A lower bound from overlapping impurity models for a C₁₃H₁₃ cation with one hexagon in the Hubbard model

The neutral parent is C₁₃H₁₃, with the SMILES [CH2]C(=C)C=CC(=C)c1ccccc1. Its 13 carbons, numbered in that order, have one π orbital each, and the 13 bonds are 1–2–3, 4–5–6–7, 8–9–10–11–12–13, 2–4, 6–8 and 8–13. The Hamiltonian is H = −t Σ hᵢⱼ + U Σ nᵢ↑nᵢ↓, where hᵢⱼ = Σσ (c†ᵢσ cⱼσ + h.c.) hops along a bond. Here t = 1 and U = 2, so energies are in units of t.

We bound E₀, the lowest energy of this finite lattice model with 12 π electrons, by writing H as small impurity models plus free electrons.

Bounds are rounded outwards (lower ones down, upper ones up). Gaps and their percentages come from the printed numbers.

The Hückel levels are ±2.230, ±1.889, ±1.552, ±1, ±0.906, ±0.478 and 0, so 12 free electrons close a shell below a gap of 0.478. The best determinant found, with Sᶻ = 1, gives −10.588 and a matrix-product state of bond dimension 320 gives E₀ ≤ −11.339. The difference, 0.751, serves as the correlation energy.

Let P be the spin-summed density matrix of free electrons at a temperature τ. For τ = 0.3, the best of seven tried for single atoms, the chemical potential is −0.21 and the occupations, each rounded from its full value, are over 1.99, 1.99, 1.98, 1.87, 1.82, 1.42, 0.66, 0.18, 0.05, 0.03, 0.01 and under 0.01 (×2). In P, atom i is tied to just one other orbital, its bath fᵢ ∝ Σ Pᵢⱼcⱼ over j ≠ i. Since 2n↑n↓ = (n − 1)² + (n − 1), we take from H, for each atom, the two-orbital piece (nᵢ − 1)² − vΣσ(c†ᵢσfᵢσ + h.c.) + a(nᵢ − 1) + b(Σσ f†ᵢσfᵢσ − 1), with fᵢ normalized. What remains has no interaction, and the lowest energies of all the parts add up to a lower bound, although the fᵢ overlap. A piece's lowest energy is taken over all electron numbers. Below, fᵢ is row i of 100P, rounded and without its smallest entries, for the first of the equivalent atoms; v, a and b are tuned; and the slack is the piece's mean in the symmetry-averaged trial state less its bound.

atoms | fᵢ ∝ | v | a | b | energy ≥ | slack
1, 3 | 61c₂ − 16c₅ + 14c₃ + 6c₇ + 5c₄ + 3c₈ | 0.15 | 0.62 | 0.02 | −0.1139 | 0.098
2 | 61c₁ + 61c₃ + 45c₄ − 7c₆ + 3c₅ | 0.83 | 0.84 | 0.53 | −1.2490 | 0.038
4 | 69c₅ + 45c₂ − 19c₇ − 9c₈ + 5c₁ + 5c₃ + 5c₆ | 0.38 | 0.55 | 0.26 | −0.4251 | 0.094
5 | 69c₄ + 49c₆ − 16c₁ − 16c₃ − 9c₉ − 9c₁₃ + 7c₇ + 5c₁₁ + 3c₂ | 0.41 | 0.51 | 0.19 | −0.4775 | 0.060
6 | 68c₇ + 49c₅ + 41c₈ − 7c₂ + 5c₄ − 5c₁₀ − 5c₁₂ − 3c₁₁ | 0.57 | 0.71 | 0.45 | −0.7596 | 0.079
7 | 68c₆ − 19c₄ − 14c₉ − 14c₁₃ + 8c₁₁ + 7c₅ + 6c₁ + 6c₃ + 4c₈ | 0.16 | 0.51 | 0.07 | −0.1125 | 0.111
8 | 57c₉ + 57c₁₃ + 41c₆ − 24c₁₁ − 9c₄ + 4c₇ + 3c₁ + 3c₃ | 0.45 | 0.49 | 0.33 | −0.5339 | 0.069
9, 13 | 65c₁₀ + 57c₈ − 26c₁₂ − 14c₇ − 9c₅ + 3c₁₁ | 0.45 | 0.44 | 0.34 | −0.5313 | 0.050
10, 12 | 65c₉ + 63c₁₁ − 26c₁₃ − 5c₆ | 0.58 | 0.35 | 0.26 | −0.7646 | 0.034
11 | 63c₁₀ + 63c₁₂ − 24c₈ + 8c₇ + 5c₅ − 3c₆ + 3c₉ + 3c₁₃ | 0.41 | 0.45 | 0.3 | −0.4656 | 0.062

The 13 pieces add up to at least −6.8428. H's one-body matrix less theirs has eigenvalues e = −2.113, −1.742, −1.398, −0.838, −0.690, −0.688 (twice), −0.685, −0.684, −0.677, −0.422, −0.013 and 0.387, and the remainder is Σ e(n − 1) over those orbitals, plus (U/2)(12 − 13) = −1. With 12 electrons Σ e(n − 1) is at least −4.687, so E₀ ≥ −1 − 4.687 − 6.8428 = −12.5298. The 13 pieces' slacks add up to 0.877, which is 74% of the 1.1908 between this and the upper bound. The pieces take so much hopping that the gap at the Fermi level shrinks from 0.478 to almost nothing in the remainder.

With P unrounded, τ sets how far the baths reach. A piece can also be a bond with its baths (orthogonalized to it and each other), any one-body terms and tuned shares of U. Each bound is found and verified in about 0.2 s for atoms and 0.8 s for bonds, and gaps are shares of the correlation energy.

τ | neighbours' share of Σ Pᵢⱼ², i ≠ j | E₀ ≥ from 13 atoms | gap | E₀ ≥ from 13 bonds | gap
0.1 | 86% | −12.604 | 168% | −11.788 | 60%
0.2 | 89% | −12.530 | 159% | −11.792 | 60%
0.3 | 92% | −12.493 | 154% | −11.790 | 60%
0.5 | 96% | −12.498 | 154% | −11.770 | 57%
0.7 | 98% | −12.580 | 165% | −11.770 | 57%
1 | 99% | −12.711 | 183% | −11.815 | 63%
2 | 99.9% | −12.891 | 207% | −11.901 | 75%

At τ = 0.7, the 16 connected triples with their baths (up to six orbitals, 39 s) give E₀ ≥ −11.519, a gap of 24%. Without baths, the bounds and gaps are −16.110 (635%) for atoms, −14.492 (420%) for bonds, −12.953 (215%) for triples and −11.989 (87%) for connected sets of four. At best, −11.519 ≤ E₀ ≤ −11.339. At other U, the best of those temperatures give:

U | best determinant | E₀ ≤ | τ | E₀ ≥ from atoms | gap | τ | E₀ ≥ from bonds | gap
0.5 | −14.675 | −14.734 | 0.1 | −14.841 | 181% | 0.1 | −14.764 | 51%
1 | −13.245 | −13.482 | 0.1 | −13.863 | 161% | 0.1 | −13.587 | 44%
4 | −6.872 | −8.479 | 1 | −10.660 | 136% | 1 | −9.397 | 57%
8 | −4.234 | −5.806 | 2 | −8.831 | 192% | 2 | −7.281 | 94%